A ladder of bounds on the lowest ¹A₁, ³A₁ and ³T₂ levels of BeH₄⁶⁺ (centred tetrahedron, R = 2.5 bohr)

Two electrons move in the continuum around fixed nuclei: H(1), H(2), H(3) and H(4) form a regular tetrahedron, at a distance R from Be at its centre, where R = 2.5. In atomic units Ĥ = h₁ + h₂ + 1/r₁₂, with h = −∇²/2 − 4/r_Be − 1/r_H(1) − 1/r_H(2) − 1/r_H(3) − 1/r_H(4). Energies omit the nuclear repulsion, 4·4/2.5 + 6·1/4.082 ≈ 7.870. The point group is Td, with Be at (0, 0, 0) and H(1) at (1.44, 1.44, 1.44) and the others placed by symmetry. In each of the sectors ¹A₁ (totally symmetric), ³A₁ and ³T₂ (transforming like z), the levels are E₀ ≤ E₁ ≤ …, with each multiplet counted once. Enclose E₀.

Bounds are rounded outwards (lower ones and ρ down, upper ones up). Percentage gaps come from the printed numbers.

The simplest bound unites the centres. With the hydrogen-like g_A = −∇²/2 − 8/r_A, h = (1/2)g_Be + (1/8)g_H(1) + (1/8)g_H(2) + (1/8)g_H(3) + (1/8)g_H(4), so dropping the repulsion and filling each g's shells gives at least −64 for singlets (1s²) and −40 for triplets (1s 2s). The states of h below −2.09 are counted by the eigenvalues above 1 of its Birman–Schwinger kernel. Expanding that in 1425 Sturmians, with a bound on the rest, shows that eigenvalue number 15 is at most 0.949, so there are only 14: 3×a₁ + 3×t₂ + e. Gaussian orbitals |i⟩ approximate those, and 2×a₁ + 3×t₂ + e more, marked °, allow for correlation. Bounds on their residuals prove h ≥ Σ eᵢ|i⟩⟨i| − 2.09(1 − P), where P projects on all 27. These are the main ones used below, with their radius about the centre of charge, their mean inverse distance from each kind of centre (which shows where they sit) and their e:

orbital | √⟨r²⟩ | ⟨1/r_Be⟩ | ⟨1/r_H(1)⟩ | e
1a₁ | 0.433 | 4.00 | 0.40 | −9.601
2a₁ | 1.63 | 0.99 | 0.41 | −3.614
1t₂ | 1.39 | 0.99 | 0.41 | −3.610
2t₂ | 2.41 | 0.54 | 0.49 | −2.632
3a₁ | 2.7 | 0.61 | 0.48 | −2.399
3t₂ | 2.5 | 0.56 | 0.35 | −2.210
4a₁° | 2.3 | 0.54 | 0.62 | −1.753
4t₂° | 1.8 | 0.90 | 0.52 | −1.289
5a₁° | 1.4 | 4.14 | 0.41 | 0.039

¹A₁ has 5·6/2 (a₁⊗a₁) + 6·7/2 (t₂⊗t₂) + 2·3/2 (e⊗e) = 39 configurations. ³A₁ has 5·4/2 (a₁⊗a₁) + 6·5/2 (t₂⊗t₂) + 2·1/2 (e⊗e) = 26 configurations. ³T₂ has 5·6 (a₁⊗t₂) + 6·5/2 (t₂⊗t₂) + 6·2 (t₂⊗e) = 57 configurations. Without repulsion a configuration has its bare energy, the sum of its e. A state with an electron outside P is only known to lie above −9.601 − 2.09 = −11.691, a ceiling on every bound from these orbitals. Bazley's projection restores part of the repulsion: by Cauchy–Schwarz, 1/r₁₂ is at least the operator that is (Q r₁₂ Q)⁻¹ on a set Q of configurations and 0 elsewhere, so that replacement lowers every level.

Alone in Q, a configuration is lifted by 1/⟨r₁₂⟩, which is less than its true ⟨1/r₁₂⟩, while the others stay at their bare energies. The lowest few are:

sector | configuration | bare | ⟨r₁₂⟩ | bare + 1/⟨r₁₂⟩ | ⟨1/r₁₂⟩
¹A₁ | (1a₁)² | −9.601 − 9.601 = −19.202 | 0.5469 | −17.37 | 2.50
¹A₁ | 1a₁ 2a₁ | −9.601 − 3.614 = −13.215 | 1.551 | −12.57 | 0.918
¹A₁ | 1a₁ 3a₁ | −9.601 − 2.399 = −12.000 | 2.535 | −11.61 | 0.567
¹A₁ | 1a₁ 4a₁° | −9.601 − 1.753 = −11.354 | 2.263 | −10.91 | 0.535
³A₁ | 1a₁ 2a₁ | −9.601 − 3.614 = −13.215 | 1.573 | −12.58 | 0.747
³A₁ | 1a₁ 3a₁ | −9.601 − 2.399 = −12.000 | 2.544 | −11.61 | 0.492
³A₁ | 1a₁ 4a₁° | −9.601 − 1.753 = −11.354 | 2.266 | −10.91 | 0.512
³A₁ | 1a₁ 5a₁° | −9.601 + 0.039 = −9.562 | 1.122 | −8.67 | 1.49
³T₂ | 1a₁ 1t₂ | −9.601 − 3.610 = −13.211 | 1.360 | −12.48 | 0.894
³T₂ | 1a₁ 2t₂ | −9.601 − 2.632 = −12.233 | 2.312 | −11.80 | 0.519
³T₂ | 1a₁ 3t₂ | −9.601 − 2.210 = −11.811 | 2.399 | −11.39 | 0.527
³T₂ | 1a₁ 4t₂° | −9.601 − 1.289 = −10.890 | 1.624 | −10.27 | 0.838

With Q made of all configurations of the lowest orbitals (13 s in all), each sector's first two levels are bounded as follows:

orbitals | size of Q in ¹A₁ | E₀ ≥ | E₁ ≥ | size of Q in ³A₁ | E₀ ≥ | E₁ ≥ | size of Q in ³T₂ | E₀ ≥ | E₁ ≥
1 | 1 | −17.374 | −13.215 | 0 | −13.215 | −12.000 | 0 | −13.211 | −12.233
2 | 3 | −17.326 | −12.542 | 1 | −12.580 | −12.000 | 0 | −13.211 | −12.233
5 | 4 | −17.322 | −12.535 | 1 | −12.580 | −12.000 | 2 | −12.472 | −12.233
8 | 6 | −17.320 | −12.535 | 2 | −12.579 | −12.000 | 5 | −12.462 | −11.811
14 | 13 | −17.295 | −12.505 | 6 | −12.557 | ceiling | 15 | −12.442 | −11.768
21 | 26 | −17.281 | −12.494 | 16 | −12.548 | ceiling | 35 | −12.432 | −11.743
27 | 39 | −17.073 | −12.437 | 26 | −12.521 | ceiling | 57 | −12.405 | −11.726

For a normalized ψ of K symmetrized correlated Gaussians, λ = ⟨Ĥ⟩ is an upper bound and r = (Ĥ − λ)ψ is the residual. If λ < ρ ≤ E₁, then (Ĥ − E₀)(Ĥ − ρ) ≥ 0, which gives Temple's E₀ ≥ λ − ‖r‖²/(ρ − λ). Even with half its kinetic energy, h is certified to stay above −21. So with T the electrons' kinetic energy and any s > 0, Ĥ + c ≥ (T + s)/2 for c = 42 + s/2. Dividing the product by Ĥ + c discounts the residual's short wavelengths, and gives the weighted bound E₀ ≥ λ − μ(ρ + c)/(ρ − λ) for a certified μ ≥ 2⟨r|(T + s)⁻¹|r⟩. Both norms are rounded up far enough to cover the rounding of λ.

¹A₁ has ρ = −12.437, s = 10 and c = 47:

K | λ | ‖r‖² | μ | Temple's bound | weighted bound | seconds
1 | −15.454 | 135 | 2.50 | −60.3 | −44.095 | 0.08
2 | −16.518 | 119 | 0.709 | −45.7 | −22.523 | 0.1
4 | −16.770 | 81.5 | 0.188 | −35.6 | −18.270 | 0.4
8 | −16.848 | 28.7 | 0.0195 | −23.36 | −17.001 | 0.9
16 | −16.8550 | 13.0 | 0.00148 | −19.80 | −16.8666 | 3.8
32 | −16.855581 | 3.77 | 5.85×10⁻⁵ | −17.709 | −16.856039 | 14
64 | −16.8556027 | 1.30 | 2.62×10⁻⁶ | −17.150 | −16.8556232 | 47

In the last row ρ − λ = 4.4186027, so the weighted bound subtracts 2.62×10⁻⁶·34.563/4.4186027 ≤ 0.0000205.

³A₁ has ρ = −11.691, s = 10 and c = 47:

K | λ | ‖r‖² | μ | Temple's bound | weighted bound | seconds
1 | −11.303 | 81.8 | 1.97 | no bound | no bound | 0.08
2 | −12.274 | 77.7 | 0.496 | −145.6 | −42.314 | 0.2
4 | −12.478 | 36.0 | 0.0446 | −58.3 | −14.479 | 0.3
8 | −12.503 | 23.7 | 0.0172 | −41.7 | −13.251 | 0.8
16 | −12.5120 | 14.3 | 0.00381 | −30.0 | −12.6759 | 2.6
32 | −12.5136 | 5.02 | 0.000297 | −18.62 | −12.5264 | 10
64 | −12.513751 | 1.84 | 2.09×10⁻⁵ | −14.76 | −12.514648 | 39

In the last row ρ − λ = 0.822751, so the weighted bound subtracts 2.09×10⁻⁵·35.309/0.822751 ≤ 0.000897.

³T₂ has ρ = −11.726, s = 10 and c = 47:

K | λ | ‖r‖² | μ | Temple's bound | weighted bound | seconds
2 | −12.048 | 72.4 | 0.534 | −236.9 | −70.546 | 0.09
4 | −12.293 | 52.3 | 0.159 | −104.6 | −22.185 | 0.2
8 | −12.368 | 22.6 | 0.0386 | −47.6 | −14.489 | 0.5
16 | −12.392 | 13.4 | 0.00629 | −32.6 | −12.726 | 1.3
32 | −12.3953 | 4.75 | 0.000696 | −19.50 | −12.4320 | 4.6
64 | −12.39558 | 2.21 | 4.78×10⁻⁵ | −15.70 | −12.39810 | 19
128 | −12.395600 | 0.977 | 7.46×10⁻⁶ | −13.86 | −12.395993 | 59

In the last row ρ − λ = 0.669600, so the weighted bound subtracts 7.46×10⁻⁶·35.274/0.669600 ≤ 0.000393.

Here are the lower bounds together. In brackets is each one's gap to the best upper bound, relative to the ionization energy (the ion's ground energy, from a separate trial function, less this level's upper bound: −9.600 + 16.855 = 7.255 for ¹A₁, −9.600 + 12.513 = 2.913 for ³A₁, −9.600 + 12.395 = 2.795 for ³T₂).

method | ¹A₁ | ³A₁ | ³T₂
united centres | −64 (650%) | −40 (944%) | −40 (988%)
bare | −19.202 (32%) | −13.215 (24%) | −13.211 (29%)
Bazley, one configuration | −17.374 (7.1%) | −12.580 (2.3%) | −12.476 (2.9%)
Bazley, 27 orbitals | −17.073 (3.0%) | −12.521 (0.25%) | −12.405 (0.34%)
Temple | −17.150 (4.1%) | −14.76 (77%) | −13.86 (52%)
weighted | −16.8556232 (0.00028%) | −12.514648 (0.031%) | −12.395993 (0.014%)
E₀ ∈ | [−16.8556232, −16.8556027] | [−12.514648, −12.513751] | [−12.395993, −12.395600]

³A₁ − ¹A₁ is in [4.3409547, 4.3418722], and the first row whose bound on ³A₁ proves that order is "bare". ³T₂ − ¹A₁ is in [4.4596097, 4.4600232], and the first row whose bound on ³T₂ proves that order is "bare". Adding at least 7.869 for the centres puts ¹A₁ above −8.987, at least 4.610 above separated ground-state Be²⁺ + H⁺ + H⁺ + H⁺ + H⁺ (at most −(4 − 5/16)² ≤ −13.597, by a screened 1s² trial function). Adding at least 7.869 for the centres puts ³A₁ above −4.646, at least 3.854 above separated ground-state Be³⁺ + H + H⁺ + H⁺ + H⁺ (−8 − 1/2 = −8.5). The lowest triplet is ³A₁, as the same methods give ³T₂ ≥ −12.395993 and at least −11.691 in every other sector. The last trial functions have these means, which are not bounds (Σ runs over the electrons, and equivalent centres are averaged):

state | kinetic energy | r₁₂ | 1/r₁₂ | Σ1/r_Be | Σ1/r_H(1)
¹A₁ | 13.655 | 0.619 | 2.191 | 7.375 | 0.800
³A₁ | 9.358 | 1.79 | 0.653 | 4.810 | 0.821
³T₂ | 9.206 | 1.67 | 0.731 | 4.760 | 0.823